Ising model on the A15 lattice, with J₁, J₂, J₃, J₇′ and h

The infinite A15 lattice has sites (0,0,0), (2,2,2) of type A and (0,2,−1), (2,−1,0), (2,1,0), (0,2,1), (−1,0,2), (1,0,2) of type B, repeated with periods (4,0,0), (0,4,0) and (0,0,4), with metric R² = x² + y² + z². Each site has a spin σ = ±1, and H = Σ J σᵢσⱼ − Σ h σᵢ, counting each pair once, with couplings labelled by symmetry class.

class | R² | example | pairs per site
1 | 4 | (2,−1,0) to (2,1,0), B–B | 3/4
2 | 5 | (0,0,0) to (2,1,0), A–B | 3
3 | 6 | (2,1,0) to (0,2,1), B–B | 3
7′ | 16 | (0,0,0) to (4,0,0), A–A | 3/4

Bound the ground-state energy per site, E₀, for (J₁, J₂, J₃, J₇′, h) = (3, 1, 2, 3, 18), (10, 1, 9, 9, 37), (3, −2, 1, 1, 2) and (3, 2, 1, 1, 2).

With spatial averages M = ⟨σ⟩ and C = ⟨σᵢσⱼ⟩, the energy per site is E = (3/4)J₁C₁ + 3J₂C₂ + 3J₃C₃ + (3/4)J₇′C₇′ − (1/4)hM_A − (3/4)hM_B. An inequality that holds in every state of a small cluster can be averaged over all the cluster's symmetry images. That makes it a linear constraint on these moments in any configuration, periodic or not. Below, a, b, c, … are the values on a cluster's sites, in order, and brackets give the classes of their pairs. Each step adds a constraint that the last optimum violates, and minimizes E again. The steps were picked from a wider search, with the final certificate known.

For (3, 1, 2, 3, 18), E = −(9/2)M_A − (27/2)M_B + (9/4)C₁ + 3C₂ + 6C₃ + (9/4)C₇′. Term by term, E ≥ −63/2 at the moments (M_A, M_B, C₁, C₂, C₃, C₇′) = (1, 1, −1, −1, −1, −1).
On the pair a (2,1,0), b (0,2,1) [types BB; in class 3], L₁ = ⟨(1−a)(1−b)⟩ = 1 − 2M_B + C₃ ≥ 0. It was −2 at the last optimum; now linear programming gives E ≥ −39/2 at (1, 1, −1, −1, 1, −1).
On (0,0,0), (4,0,0) [types AA; in class 7′], L₂ = ⟨(1−a)(1−b)⟩ = 1 − 2M_A + C₇′ ≥ 0. It was −2; now E ≥ −15 at (1, 1, −1, −1, 1, 1).
On (2,−1,0), (2,1,0) [types BB; in class 1], L₃ = ⟨(1−a)(1−b)⟩ = 1 − 2M_B + C₁ ≥ 0. It was −2; now E ≥ −27/2 at (1, 0, −1, −1, −1, 1).
On (0,0,0), (2,1,0) [types AB; in class 2], L₄ = ⟨(1−a)(1−b)⟩ = 1 − M_A − M_B + C₂ ≥ 0. It was −1, but (0, 0, −1, −1, −1, −1) still reaches −27/2.
On the triangle a (0,0,0), b (2,1,0), c (0,2,1) [types ABB; ab, ac in class 2; bc in 3], ⟨(a+b+c)²⟩ = 3 + 4C₂ + 2C₃ ≥ 1, as the sum is odd, so L₅ = 1 + 2C₂ + C₃ ≥ 0. It was −2; now E ≥ −21/2 at (1, 0, −1, 0, −1, 1).
On the tetrahedron a (2,−1,0), b (2,1,0), c (1,0,2), d (3,0,2) [types BBBB; ab, cd in 1; ac, ad, bc, bd in 3], ⟨(a+b+c+d−1)²⟩ = 5 − 8M_B + 4C₁ + 8C₃ ≥ 1, so L₆ = 1 − 2M_B + C₁ + 2C₃ ≥ 0. It was −2, but (0, 1/2, 0, −1/2, 0, −1) still reaches −21/2.
On the rhombus a (2,−1,0), b (0,0,0), c (4,0,0), d (2,1,0) [types BAAB; ad in 1; ab, ac, bd, cd in 2; bc in 7′], ⟨(a+b+c+d−1)²⟩ = 5 − 4M_A − 4M_B + 2C₁ + 8C₂ + 2C₇′ ≥ 1, so L₇ = 2 − 2M_A − 2M_B + C₁ + 4C₂ + C₇′ ≥ 0. It was −2; now E ≥ −9 at (1/2, 1/2, 0, 0, 0, 0).
The certificate is E + 9 = (9/2)L₁ + (3/2)L₂ + (3/4)L₃ + (3/4)L₆ + (3/4)L₇, in which no term is negative. From above, a search of periodic cells suggests σ = −1 only at (2,−2,−2), (−1,0,−2), (−2,2,−2), (1,4,−2), (4,2,−1), (2,−1,0), (0,0,0), (4,4,0), (−2,5,0), (0,2,1), (−2,−2,2), (5,0,2), (2,2,2), (3,4,2), (0,−2,3), (4,0,4), (2,1,4), (−2,3,4), (0,4,4), (4,−2,5), with periods (8,0,0), (0,8,0), (0,0,8) (64-site cell). Per cell 24 of 48, 96 of 192, 96 of 192 and 48 of 48 pairs are antiparallel, and the moments are (0, 1/2, 0, 0, 0, −1), so E₀ = −9.
Relative to the ordering energy (a uniformly random configuration’s energy minus this one’s), 9, the gap went 250%, 117%, 67%, 50%, 50%, 17%, 17%, 0, and dropping one constraint reopens it to 50% (L₁), 33% (L₂), 17% (L₃), 17% (L₆) or 17% (L₇). The simpler choice of σ = −1 only at (0,0,0), (−1,0,2), (3,0,2), (2,2,2), with periods (4,4,0), (4,0,4), (0,4,4) (16-site cell) has moments (0, 2/3, 1/3, 0, 1/3, −1), so the certificate's nonzero term is L₆ = 2/3, and it lies (3/4)·(2/3) = 1/2 above the lower bound.

For (10, 1, 9, 9, 37), E = −(37/4)M_A − (111/4)M_B + (15/2)C₁ + 3C₂ + 27C₃ + (27/4)C₇′. With L₁ to L₇, E ≥ −105/4 at (0, 0, 1, 0, −1, −1).
On (2,1,0), (0,2,1), (1,0,2) [types BBB; all pairs in class 3], (a+b+c)² ≥ 1 gives L₈ = 1 + 3C₃ ≥ 0. It was −2; now E ≥ −23 at (0, 1/3, 1/3, −1/6, −1/3, −1).
On (0,0,0), (4,0,0), (2,1,0) [types AAB; ac, bc in 2; ab in 7′], (a+b+c)² ≥ 1 gives L₉ = 1 + 2C₂ + C₇′ ≥ 0. It was −1/3; now E ≥ −45/2 at (0, 1/3, 1/3, 0, −1/3, −1).
The certificate is E + 45/2 = (51/8)L₁ + (37/8)L₂ + (15/2)L₆ + (15/8)L₈ + (3/2)L₉ + (5/8)(1 + C₇′). Take σ = −1 only at (1,0,−2), (1,4,−2), (0,0,0), (0,−2,1), (0,2,1), (−2,−2,2), (3,0,2), (2,2,2), (3,4,2), (0,−2,3), (0,2,3), (0,4,4), with periods (4,0,4), (4,0,−4), (0,8,0) (32-site cell). Per cell 8 of 24, 48 of 96, 64 of 96 and 24 of 24 pairs are antiparallel, which matches the optimum, so E₀ = −45/2.
Relative to the ordering energy, 45/2, the gap went 17%, 2.2%, 0, and dropping one constraint reopens it to 20% (L₁), 37% (L₂), 22% (L₆), 17% (L₈) or 2.2% (L₉). For general couplings the multipliers are (3h − 6J₁)/8 on L₁, h/8 on L₂, 3J₁/4 on L₆, (8J₃ − 2J₁ − h)/8 on L₈, 3J₂/2 on L₉ and (6J₇′ − 12J₂ − h)/8 on (1 + C₇′). Varying h alone, the proof holds for 20 ≤ h ≤ 42.

For (3, −2, 1, 1, 2), E = −(1/2)M_A − (3/2)M_B + (9/4)C₁ − 6C₂ + 3C₃ + (3/4)C₇′. With L₁ to L₉, E ≥ −19/2 at (0, −1/3, −1, 1, −1/3, −1).
On the sites of L₅, (b+c−a)² ≥ 1 gives L₁₀ = 1 − 2C₂ + C₃ ≥ 0. It was −4/3; now E ≥ −6 at (0, 0, −1, 1, 1, −1).
On the sites of L₉, (a+b−c)² ≥ 1 gives L₁₁ = 1 − 2C₂ + C₇′ ≥ 0. It was −2; now E ≥ −11/2 at (1/2, 0, −1, 1/2, 0, 0).
On (2,−1,0), (0,0,0), (2,1,0) [types BAB; ac in 1; ab, bc in 2], (a−b+c)² ≥ 1 gives L₁₂ = 1 + C₁ − 2C₂ ≥ 0. It was −1; now E ≥ −25/6 at (1/3, 0, −1/3, 1/3, −1/3, −1/3).
On the sites of L₇, ⟨(a−b−c+d+1)²⟩ = 5 − 4M_A + 4M_B + 2C₁ − 8C₂ + 2C₇′ ≥ 1, so L₁₃ = 2 − 2M_A + 2M_B + C₁ − 4C₂ + C₇′ ≥ 0. It was −2/3; now E ≥ −4 at (1/2, 1/2, 0, 1/2, 0, 0).
On a (2,−1,0), b (0,0,0), c (4,0,0), d (2,1,0), e (0,2,1), f (1,0,2), g (2,2,2) [types BAABBBA], add these lines, whose means follow the arrows:
  2ad → 2C₁
  −dg − 2(ab + ac + be + cd + eg + fg) − 3bf − 4bd → −20C₂
  3df + 2(de + ef) + af → 8C₃
  2bc → 2C₇′
  bg − cg → 0, in a further class 4, with R² = 12
  ag − cf → 0, in a further class 5, with R² = 13
Over 2⁷ states the least sum is −8, so L₁₄ = 4 + C₁ − 10C₂ + 4C₃ + C₇′ ≥ 0. It was −1; now E ≥ −11/3 at (1/3, 1/3, −1/3, 1/3, 0, −1/3).
The certificate is E + 11/3 = (1/6)L₂ + (5/6)L₆ + (1/6)L₁₁ + L₁₂ + (1/12)L₁₃ + (1/3)L₁₄. Take σ = −1 only where x + y − z ≡ 0 mod 3 (24-site cell). Per cell 12 of 18, 24 of 72, 36 of 72 and 12 of 18 pairs are antiparallel, which matches the optimum, so E₀ = −11/3.
Relative to the ordering energy, 11/3, the gap went 159%, 64%, 50%, 14%, 9.1%, 0, and dropping one constraint reopens it to 15% (L₆), 2.3% (L₁₁), 9.1% (L₁₂), 1.5% (L₁₃) or 9.1% (L₁₄). Dropping just L₂ costs nothing. As C₇′ = −1/3 − (2/3)L₂ + (2/3)L₆ + (4/3)L₁₁ − L₁₂ + (2/3)L₁₃ − (1/3)L₁₄, any configuration within ε of E₀ has −1/3 − 4ε ≤ C₇′ ≤ −1/3 + 8ε.

For (3, 2, 1, 1, 2), E = −(1/2)M_A − (3/2)M_B + (9/4)C₁ + 6C₂ + 3C₃ + (3/4)C₇′. With L₁ to L₁₄, E ≥ −5 at (0, −1/3, −1, −1/3, −1/3, −1/3).
On the sites of L₁₂, (a+b+c)² ≥ 1 gives L₁₅ = 1 + C₁ + 2C₂ ≥ 0. It was −2/3; now E ≥ −4 at (0, 0, −1/3, −1/3, −1/3, −1/3).
On a (2,−1,0), b (0,0,0), c (4,0,0), d (2,1,0), e (2,3,0), f (1,0,2), g (3,0,2), k (2,2,2) [types BAABBBBA], add:
  2ad + de + fg → 4C₁
  2(ab + ac) + bd + bf + cd + cg + dk + ek + fk + gk → 12C₂
  af + ag + df + dg → 4C₃
  2bc → 2C₇′
  bg + cf − (be + ce) → 0, in class 5
Over 2⁸ states the least sum is −6, so L₁₆ = 3 + 2C₁ + 6C₂ + 2C₃ + C₇′ ≥ 0. It was −2/3; now E ≥ −11/3 at (1/3, 0, −1/3, −1/3, −1/3, 1/3).
On a (0,2,−1), b (4,2,−1), c (0,0,0), d (4,0,0), e (2,1,0), f (2,3,0), g (0,4,0), k (4,4,0), l (0,2,1), m (4,2,1) [types BBAABBAABB], add:
  −(c + d + g + k) → −4M_A
  −2(a + b + e + f + l + m) → −12M_B
  4(al + bm) + 2ef → 10C₁
  2(ac + ag + bd + bk + cl + dm + gl + km) + ce + de + fg + fk → 20C₂
  2(ae + af + be + bf + el + em + fl + fm) → 16C₃
  cd + cg + dk + gk → 4C₇′
Over 2¹⁰ states the least sum is −14, so L₁₇ = 7 − 2M_A − 6M_B + 5C₁ + 10C₂ + 8C₃ + 2C₇′ ≥ 0. It was −2/3; now E ≥ −7/2 at (1/2, −1/6, −1/3, −1/3, −1/3, 1/3).
On a cluster of 10 sites, optimized weights (not listed), checked on all 2¹⁰ states, give L₁₈ = 32 − 6M_A − 18M_B + 19C₁ + 60C₂ + 36C₃ + 5C₇′ ≥ 0. It was −14/3; now E ≥ −10/3 at (−1/3, 1/3, −1/3, −1/3, 0, −1/3).
The certificate is E + 10/3 = (1/12)L₆ + (1/24)L₇ + (1/4)L₁₅ + (1/3)L₁₆ + (1/12)L₁₇ + (1/24)L₁₈. Take σ = −1 only where x + y − z ≡ 0, 1, 2 mod 6 (24-site cell). Per cell 12 of 18, 48 of 72, 36 of 72 and 12 of 18 pairs are antiparallel, which matches the optimum, so E₀ = −10/3.
Relative to the ordering energy, 10/3, the gap went 50%, 20%, 10%, 5.0%, 0, and dropping one constraint reopens it to 3.3% (L₁₅), 5.0% (L₁₆), 1.3% (L₁₇) or 5.0% (L₁₈). Dropping just L₆ or L₇ costs nothing. The simpler choice of σ = −1 only where x + y − z ≡ 0, 3, 6, 7 mod 8 (16-site cell) has moments (0, 0, −1, 0, 0, −1), so the certificate's nonzero term is L₁₈ = 8, and it lies (1/24)·8 = 1/3 above the lower bound.

The searches whose results were kept took 2 s.